Ground-state bootstrap of a Fermi–Pasta–Ulam–Tsingou chain with fixed ends

On the whole of ℝ⁴, with ħ = 1, H = 0.25p_x² + 0.5p_y² + 0.5p_z² + 0.5p_w² + V and
  V = [x² + (y − x)² + (z − y)² + (w − z)² + w²] + 0.1[x⁴ + (y − x)⁴ + (z − y)⁴ + (w − z)⁴ + w⁴].
Bound the ground energy E₀ on both sides.

Bounds, including derived ones, are rounded outwards (lower ones down, upper ones up). Widths, growth factors and percentages come from the printed numbers, and keep two significant digits.

Expanded, V = 0.2x⁴ − 0.4x³y + 0.6x²y² − 0.4xy³ + 0.2y⁴ − 0.4y³z + 0.6y²z² − 0.4yz³ + 0.2z⁴ − 0.4z³w + 0.6z²w² − 0.4zw³ + 0.2w⁴ + 2x² − 2xy + 2y² − 2yz + 2z² − 2zw + 2w². The ground state is invariant under (x, y, z, w) → (−x, −y, −z, −w). The partial derivatives of V are
  V_x = 0.8x³ − 1.2x²y + 1.2xy² − 0.4y³ + 4x − 2y
  V_y = −0.4x³ + 1.2x²y − 1.2xy² + 0.8y³ − 1.2y²z + 1.2yz² − 0.4z³ − 2x + 4y − 2z
  V_z = −0.4y³ + 1.2y²z − 1.2yz² + 0.8z³ − 1.2z²w + 1.2zw² − 0.4w³ − 2y + 4z − 2w
  V_w = −0.4z³ + 1.2z²w − 1.2zw² + 0.8w³ − 2z + 4w
Stationarity, ⟨[H, O]⟩ = 0, gives
  O = xp_x: ⟨p_x²⟩ = 1.6⟨x⁴⟩ − 2.4⟨x³y⟩ + 2.4⟨x²y²⟩ − 0.8⟨xy³⟩ + 8⟨x²⟩ − 4⟨xy⟩
  O = yp_y: ⟨p_y²⟩ = −0.4⟨x³y⟩ + 1.2⟨x²y²⟩ − 1.2⟨xy³⟩ + 0.8⟨y⁴⟩ − 1.2⟨y³z⟩ + 1.2⟨y²z²⟩ − 0.4⟨yz³⟩ − 2⟨xy⟩ + 4⟨y²⟩ − 2⟨yz⟩
  O = zp_z: ⟨p_z²⟩ = −0.4⟨y³z⟩ + 1.2⟨y²z²⟩ − 1.2⟨yz³⟩ + 0.8⟨z⁴⟩ − 1.2⟨z³w⟩ + 1.2⟨z²w²⟩ − 0.4⟨zw³⟩ − 2⟨yz⟩ + 4⟨z²⟩ − 2⟨zw⟩
  O = wp_w: ⟨p_w²⟩ = −0.4⟨z³w⟩ + 1.2⟨z²w²⟩ − 1.2⟨zw³⟩ + 0.8⟨w⁴⟩ − 2⟨zw⟩ + 4⟨w²⟩
  O = 2xp_y − yp_x: −0.8⟨x⁴⟩ + 1.6⟨x³y⟩ − 1.2⟨x²y²⟩ + 0.4⟨xy³⟩ − 2.4⟨xy²z⟩ + 2.4⟨xyz²⟩ − 0.8⟨xz³⟩ + 0.4⟨y⁴⟩ − 4⟨x²⟩ + 4⟨xy⟩ − 4⟨xz⟩ + 2⟨y²⟩ = 0
  O = 2xp_z − zp_x: −0.8⟨x³z⟩ + 1.2⟨x²yz⟩ − 0.8⟨xy³⟩ + 1.2⟨xy²z⟩ − 2.4⟨xyz²⟩ + 1.6⟨xz³⟩ − 2.4⟨xz²w⟩ + 2.4⟨xzw²⟩ − 0.8⟨xw³⟩ + 0.4⟨y³z⟩ − 4⟨xy⟩ + 4⟨xz⟩ − 4⟨xw⟩ + 2⟨yz⟩ = 0
So E₀ = ⟨ε⟩, with ε = 0.6x⁴ − 1.2x³y + 1.8x²y² − 1.2xy³ + 0.6y⁴ − 1.2y³z + 1.8y²z² − 1.2yz³ + 0.6z⁴ − 1.2z³w + 1.8z²w² − 1.2zw³ + 0.6w⁴ + 4x² − 4xy + 4y² − 4yz + 4z² − 4zw + 4w².

Every state has ⟨O†O⟩ ≥ 0, and the ground state also has ⟨O†[H, O]⟩ ≥ 0, as O cannot lower its energy. For O = ∂_x + W, with a polynomial W, these are ⟨P⟩ ≥ 0 and ⟨N⟩ ≥ 0, where
  P = 2xV_x + W² − W_x, N = ½V_xx − 2WV_x + 0.25W_x² + 0.5W_y² + 0.5W_z² + 0.5W_w², and likewise in the other variables, with their own ⟨p²⟩ from above as the first term of P.

From below:
  O = ∂_x + 2.7x − 0.67y − 0.13z − 0.04w: P₁ = 1.6x⁴ − 2.4x³y + 2.4x²y² − 0.8xy³ + 15.29x² − 7.618xy − 0.702xz − 0.216xw + 0.4489y² + 0.1742yz + 0.0536yw + 0.0169z² + 0.0104zw + 0.0016w² − 2.7
  O = ∂_y − 0.67x + 1.9y − 0.59z − 0.09w: P₂ = −0.4x³y + 1.2x²y² − 1.2xy³ + 0.8y⁴ − 1.2y³z + 1.2y²z² − 0.4yz³ + 0.4489x² − 4.546xy + 0.7906xz + 0.1206xw + 7.61y² − 4.242yz − 0.342yw + 0.3481z² + 0.1062zw + 0.0081w² − 1.9
  O = ∂_z − 0.13x − 0.59y + 1.9z − 0.57w: P₃ = −0.4y³z + 1.2y²z² − 1.2yz³ + 0.8z⁴ − 1.2z³w + 1.2z²w² − 0.4zw³ + 0.0169x² + 0.1534xy − 0.494xz + 0.1482xw + 0.3481y² − 4.242yz + 0.6726yw + 7.61z² − 4.166zw + 0.3249w² − 1.9
  O = ∂_w − 0.04x − 0.09y − 0.57z + 2w: P₄ = −0.4z³w + 1.2z²w² − 1.2zw³ + 0.8w⁴ + 0.0016x² + 0.0072xy + 0.0456xz − 0.16xw + 0.0081y² + 0.1026yz − 0.36yw + 0.3249z² − 4.28zw + 8w² − 2
  ε − 0.25P₁ − 0.5P₂ − 0.5P₃ − 0.5P₄ = 0.2x⁴ − 0.4x³y + 0.6x²y² − 0.4xy³ + 0.2y⁴ − 0.4y³z + 0.6y²z² − 0.4yz³ + 0.2z⁴ − 0.4z³w + 0.6z²w² − 0.4zw³ + 0.2w⁴ − 0.0562x² + 0.0972xy + 0.0044xz − 0.0004xw − 0.095325y² + 0.14715yz + 0.0013yw − 0.145725z² + 0.1673zw − 0.1669w² + 3.575
This is 3.523 plus a sum of squares, whose exact Gram matrix has size 11.
Hence E₀ ≥ 3.523.

Give weight 1 to x, y, z and w and weight 2 to each momentum. Both conditions, for all O up to a total weight, and stationarity, for products of two such O, form a semidefinite program in the moments. Its least and greatest ⟨H⟩ bound E₀, and its duals are checked exactly. The width between the bounds is relative to the zero-point energy, E₀ − min V ≈ 3.65.

constraints | free moments | lower | upper | width | seconds
⟨V⟩ with position moments only | 45 | 0 | none | — | 0.04
weight 2, without ⟨O†[H, O]⟩ ≥ 0 | 39 | 3.54 | none | — | 0.07
weight 2 (19 operators) | 39 | 3.54 | 3.79 | 0.068 | 0.1
weight 3 (55 operators) | 143 | 3.650819 | 3.6532 | 6.5×10⁻⁴ | 3

Trial states give E₀ ≤ 3.915 (Hartree product) and E₀ ≤ 3.650889 (15 oscillator states a variable). The bootstrap's upper bound passes the first at weight 2.

With constraints left out at weight 3, each bound's distance from the opposite end of the best interval, [3.650819, 3.650889], grows by the factor in brackets:

restriction | lower | upper
momenta appear in no product | 3.65024 (×9.3) | 3.749 (×41)
no O above weight 2 mixes three variables | 3.650793 (×1.4) | 3.6532 (×1.0)
⟨O†O⟩ only without momenta | 2.56 (×16000) | 3.750 (×42)
⟨O†O⟩ only to weight 2 | 3.54 (×1600) | 3.79 (×58)
no O of weight 3 acts on x | 3.635 (×230) | 3.676 (×11)

The same constraints bound other means. The further columns are uncertified.

mean of | certified at weight 3 | a loose optimum at weight 2, without ⟨O†[H, O]⟩ ≥ 0 | Hartree product state
x² | [0.19792, 0.19826] | 0.21 | 0.16
y² | [0.31116, 0.31193] | 0.33 | 0.22
z² | [0.31384, 0.31466] | 0.33 | 0.22
w² | [0.26945, 0.26998] | 0.28 | 0.23
xy | [0.08404, 0.08446] | 0.088 | 0 within 10⁻⁴
zw | [0.09755, 0.09810] | 0.10 | 0 within 10⁻⁴
yw | [0.04988, 0.05035] | 0.052 | 0 within 10⁻⁴
x⁴ | [0.1161, 0.1183] | 0.044 | 0.080
p_x² | [1.4325, 1.4339] | 1.37 | 1.53

The covariance of x and y is in [0.08404, 0.08446], so they are correlated. O = x + 0.65y + 0.6z + 0.36w − 0.01x³ has zero mean, ⟨O[H, O]⟩ ≤ 0.7032 and ⟨O²⟩ ≥ 0.8104, so E₁ − E₀ ≤ 0.868 (diagonalization gives 0.866). A Gaussian with variances 0.16, 0.22, 0.22 and 0.23 gives E₀ ≤ 3.917, above the best upper bound by 7.3% of the zero-point energy.